One qubit and two modes with anisotropic coupling

With Pauli matrices X, Y, Z and untruncated oscillators a and b, in units of a's quantum,
H = 0.5Z + a†a + b†b + [(0.5X − 0.25iY)a† + h.c.] + [(0.5X + 0.25iY)b† + h.c.].
Bound the ground energy E from below, by sums of squares and by constraints on the ground state's moments.

Bounds are rounded outwards (lower ones down, upper ones up). Gaps and percentages come from the printed numbers, unless stated otherwise.

H is real and commutes with Z(−1)^(a†a + b†b). A Ritz state with up to 8 quanta gives E ≤ −0.83286123, which is S ≈ 0.333 below the uncoupled level at −0.500. Dropping the squares A†A with A = 0.5X − 0.25iY + a and A†A with A = 0.5X + 0.25iY + b leaves −0.625 + 0.5Z, so E ≥ −1.1250, a gap of 0.88 S.

Any other squares A†A may be dropped too, if what remains acts on the qubit alone. Letting A combine a, a†, b, b† and qubit operators of the same symmetry gives −0.8861, closing 82% of that gap. Further terms in A, the best pair first:
Zb and Zb†: −0.8419, 97% closed (in their place, the pair with Za would reach about −0.8652).
Za and Za†: −0.8379, 98% closed.

Pruned and rounded, such a certificate is H = R + Σ Qᵢⱼvᵢ†vⱼ, with Q positive semidefinite and given by its lower triangle:
v = (X, iY, a, a†, b, b†, Zb, Zb†),
Q = [0.502; −0.276, 0.26; 0.453, −0.267, 0.975; 0.047, −0.017, 0, 0.025; 0.205, −0.048, −0.016, −0.016, 0.367; 0.084, −0.055, 0.016, 0.016, 0.034, 0.024; 0.123, 0.133, 0.02, 0.082, 0.026, 0.025, 0.573; −0.12, 0.078, −0.082, −0.02, −0.025, −0.026, −0.034, 0.036].
Expanding reproduces H's terms with oscillators, for example:
Xa: 0.453 + 0.047 = 0.5
iYa: 0.267 − 0.017 = 0.25
Xb: 0.205 + 0.084 + 0.133 + 0.078 = 0.5
iYb: −0.123 − 0.12 + 0.048 − 0.055 = −0.25
a†a: 0.975 + 0.025 = 1
b†b: 0.367 + 0.024 + 0.573 + 0.036 = 1
ab: 0.016 − 0.016 = 0
b†a: −0.016 + 0.016 = 0
b²: 0.034 − 0.034 = 0
Zab: −0.082 + 0.082 = 0
What remains is R = −0.847, so E ≥ −0.847. This short version closes 95% of the first gap.

Allowing every A that is linear in the oscillators is the same as minimizing ⟨H⟩ over moments of degree 2 with all ⟨A†A⟩ ≥ 0, and gives −0.8379. An eigenstate also has ⟨[H, O]⟩ = 0, which that optimum violates. Of the most violated cases, these four gain most, with shares from unrounded bounds:
[H, Xa] = −0.5 − 0.25Z − Xa + iYa + 0.5(Za² − Za†a − Zab + Zb†a) has the mean 0.018. Imposed alone, it closes 3.7% of what is left.
[H, Xb] = −0.5 + 0.25Z − Xb + iYb + 0.5(Zab − Za†b − Zb² + Zb†b) has the mean 0.021. Imposed alone, it closes 3.6% of what is left.
[H, iYa] = −0.25 − 0.5Z + Xa − iYa − Za² − Za†a − Zab − Zb†a has the mean 0.019. Imposed alone, it closes 1.5% of what is left.
[H, iYb] = 0.25 − 0.5Z + Xb − iYb − Zab − Za†b − Zb² − Zb†b has the mean 0.019. Imposed alone, it closes 1.3% of what is left.
A ground state has ⟨O†[H, O]⟩ ≥ 0 as well, since O cannot lower its energy. The cases that limit the fourth moments are
O = a²: ⟨Xa†²a − 0.5iYa†²a + 2a†²a²⟩ ≤ 0.
O = ab: ⟨0.5(Xa†b†a + Xa†b†b) + 0.25i(Ya†b†a − Ya†b†b) + 2a†b†ab⟩ ≤ 0.
O = b²: ⟨Xb†²b + 0.5iYb†²b + 2b†²b²⟩ ≤ 0.

In the table O runs over the products whose commutator fits the degree, and ⟨Oᵢ†[H, Oⱼ]⟩ is a positive matrix.
constraints | moments | lower bound | gap/S | time
degree 2: squares | 17 | −0.8379 | 0.015 | 10 ms
and [H, O] | 17 | −0.8359 | 0.0091 | 10 ms
and O†[H, O] | 17 | −0.8359 | 0.0091 | 20 ms
degree 4: squares alone | 75 | −0.8379 | 0.015 | 50 ms
and O†[H, O] for O = a², ab, b² | 75 | −0.832923 | 1.9e-4 | 40 ms
and [H, O] | 75 | −0.832896 | 1.0e-4 | 40 ms
and O†[H, O] | 75 | −0.83286127 | 1.2e-7 | 90 ms
Squares of degree 4 alone gain nothing, as their quartic terms cannot cancel. The solver's residuals are bounded with the ground state's ‖aᵏψ‖ ≤ 0.75ᵏ and ‖bᵏψ‖ ≤ 0.75ᵏ, which follow from taking those powers for O. Maximizing ⟨H⟩ under the last row's constraints gives E ≤ −0.832812 with no trial state.

With ⟨H⟩ held below the Ritz bound, the sixth row encloses these moments of the equal mixture of ground states:
moment | first row's optimum (uncertified) | proved
⟨Z⟩ | −0.695 | [−0.7017, −0.7014]
⟨Xa⟩ | −0.233 | [−0.2199, −0.2197]
⟨iYa⟩ | 0.075 | [0.0735, 0.0737]
⟨Xb⟩ | −0.408 | [−0.3928, −0.3926]
⟨iYb⟩ | 0.274 | [0.2722, 0.2723]
⟨a²⟩ | 0.136 | [0.1282, 0.1284]
⟨a†a⟩ | 0.072 | [0.0644, 0.0646]
⟨b†b⟩ | 0.179 | [0.1651, 0.1652]